Consistent marginals for a spin-½ chain with XXX, YIY and ZZZ terms

Each site n ∈ ℤ has a spin ½, with Pauli matrices Xₙ, Yₙ, Zₙ, and

H = Σₙ [XₙXₙ₊₁Xₙ₊₂ − 0.75 YₙYₙ₊₂ − ZₙZₙ₊₁Zₙ₊₂].

Bound the ground-state energy per site, e, by requiring a cluster's density matrix to look translation invariant.

Gaps and percentages come from the printed, rounded numbers, unless stated otherwise.

On sites 1…7, sharing each term equally among its copies gives

K = (1/5) (X₁X₂X₃ + X₂X₃X₄ + X₃X₄X₅ + X₄X₅X₆ + X₅X₆X₇) − (3/20) (Y₁Y₃ + Y₂Y₄ + Y₃Y₅ + Y₄Y₆ + Y₅Y₇) − (1/5) (Z₁Z₂Z₃ + Z₂Z₃Z₄ + Z₃Z₄Z₅ + Z₄Z₅Z₆ + Z₅Z₆Z₇),

whose translates add up to H. The lowest of the 128 levels of K is −1.4472. So e ≥ −1.4472 (bounds are verified and rounded outwards). Averaged over translations, the true state has the same reduced density matrix (marginal) on sites 1…6 and on 2…7, and minimizing ⟨K⟩ under that condition raises the bound to −1.3571. To see what matters, each row below requires one more operator to have the same mean on all its copies in the cluster. Each was picked for its gain and simplicity, from up to 13 tried at that step.

operator | copies' means in the previous optimal density matrix | e ≥ | part of the full gain so far | lost if only this row is dropped (from unrounded values)
YₙYₙ₊₁Yₙ₊₃Yₙ₊₄ | 0.42, 1.00, 0.42 | −1.3926 | 61% | 25%
YₙYₙ₊₂ | 0.42, 0.29, 0.22, 0.29, 0.42 | −1.3815 | 73% | 7%
XₙXₙ₊₁Xₙ₊₂ | −0.580, −0.589, −0.559, −0.589, −0.580 | −1.3812 | 73% | 4%
ZₙZₙ₊₁Zₙ₊₂ | 0.577, 0.600, 0.562, 0.600, 0.577 | −1.3776 | 77% | 4%

The multipliers of these conditions add terms that cancel between translates. Rounded, they give the certificate

K′ = 0.235 X₁X₂X₃ + 0.095 X₂X₃X₄ + 0.34 X₃X₄X₅ + 0.095 X₄X₅X₆ + 0.235 X₅X₆X₇ − 0.09 Y₁Y₃ − 0.19 Y₂Y₄ − 0.19 Y₃Y₅ − 0.19 Y₄Y₆ − 0.09 Y₅Y₇ − 0.235 Z₁Z₂Z₃ − 0.095 Z₂Z₃Z₄ − 0.34 Z₃Z₄Z₅ − 0.095 Z₄Z₅Z₆ − 0.235 Z₅Z₆Z₇ − 0.035 Y₁Y₂Y₄Y₅ + 0.07 Y₂Y₃Y₅Y₆ − 0.035 Y₃Y₄Y₆Y₇.

The lowest of the 128 levels of K′ is −1.37994. So e ≥ −1.3800. The last row's −1.3776 uses the multipliers before rounding, and the full −1.3571 uses all the conditions, in separate certificates.

Matrix-product states of bond dimension χ give e ≤ −1.140 (χ = 2), −1.246 (χ = 4), −1.267 (χ = 8), −1.272 (χ = 16) and −1.273 (χ = 32). The best product state found has −1.000, so the correlation energy is about 0.273. The table's three lower bounds impose no condition, equal means for the terms of H, and equal marginals. The gap from the third to −1.273 is given relative to the correlation energy.

cluster | states | no condition | terms of H | marginals | gap | time
1, 2, 3 | 8 | −2.165 | −2.165 | −2.165 | 327% | 0.01 s
1…4 | 16 | −1.601 | −1.601 | −1.601 | 120% | 0.02 s
1…5 | 32 | −1.539 | −1.539 | −1.539 | 97% | 0.02 s
1…6 | 64 | −1.563 | −1.539 | −1.539 | 97% | 0.1 s
1…7 | 128 | −1.4472 | −1.401 | −1.3571 | 31% | 2 s

Hence −1.3571 ≤ e ≤ −1.273. The lower bound comes from the marginals on sites 1…7, by a separate certificate that is not printed. On sites 1…7, operators outside H close 34% of the gap left at −1.401.

uncertified mean | optimum on 7 spins | trial state
XₙXₙ₊₁Xₙ₊₂ | −0.580 | −0.604
YₙYₙ₊₂ | 0.262 | 0.217
ZₙZₙ₊₁Zₙ₊₂ | 0.580 | 0.507
YₙYₙ₊₁Yₙ₊₃Yₙ₊₄ | 0.383 | 0.235

The optimum has entropy 2.40 bits on sites 1…7 but 2.71 on 1…6, a drop that no translation-invariant state can have.

With coefficient g on O = ZₙZₙ₊₁Zₙ₊₂, equal marginals within sites 1…6 and freshly optimized trial states with χ ≤ 16 give:

g | e ≥ | e ≤ | product state | gap | ⟨O⟩ at the optimum | in the trial state
−0.25 | −1.209 | −1.084 | −1.000 | 149% | 0.196 | 0.086
−0.5 | −1.281 | −1.117 | −1.000 | 140% | 0.374 | 0.181
−1 | −1.539 | −1.272 | −1.000 | 98% | 0.635 | 0.481
−1.5 | −1.897 | −1.665 | −1.500 | 141% | 0.782 | 0.876
−2 | −2.310 | −2.121 | −2.000 | 156% | 0.861 | 0.936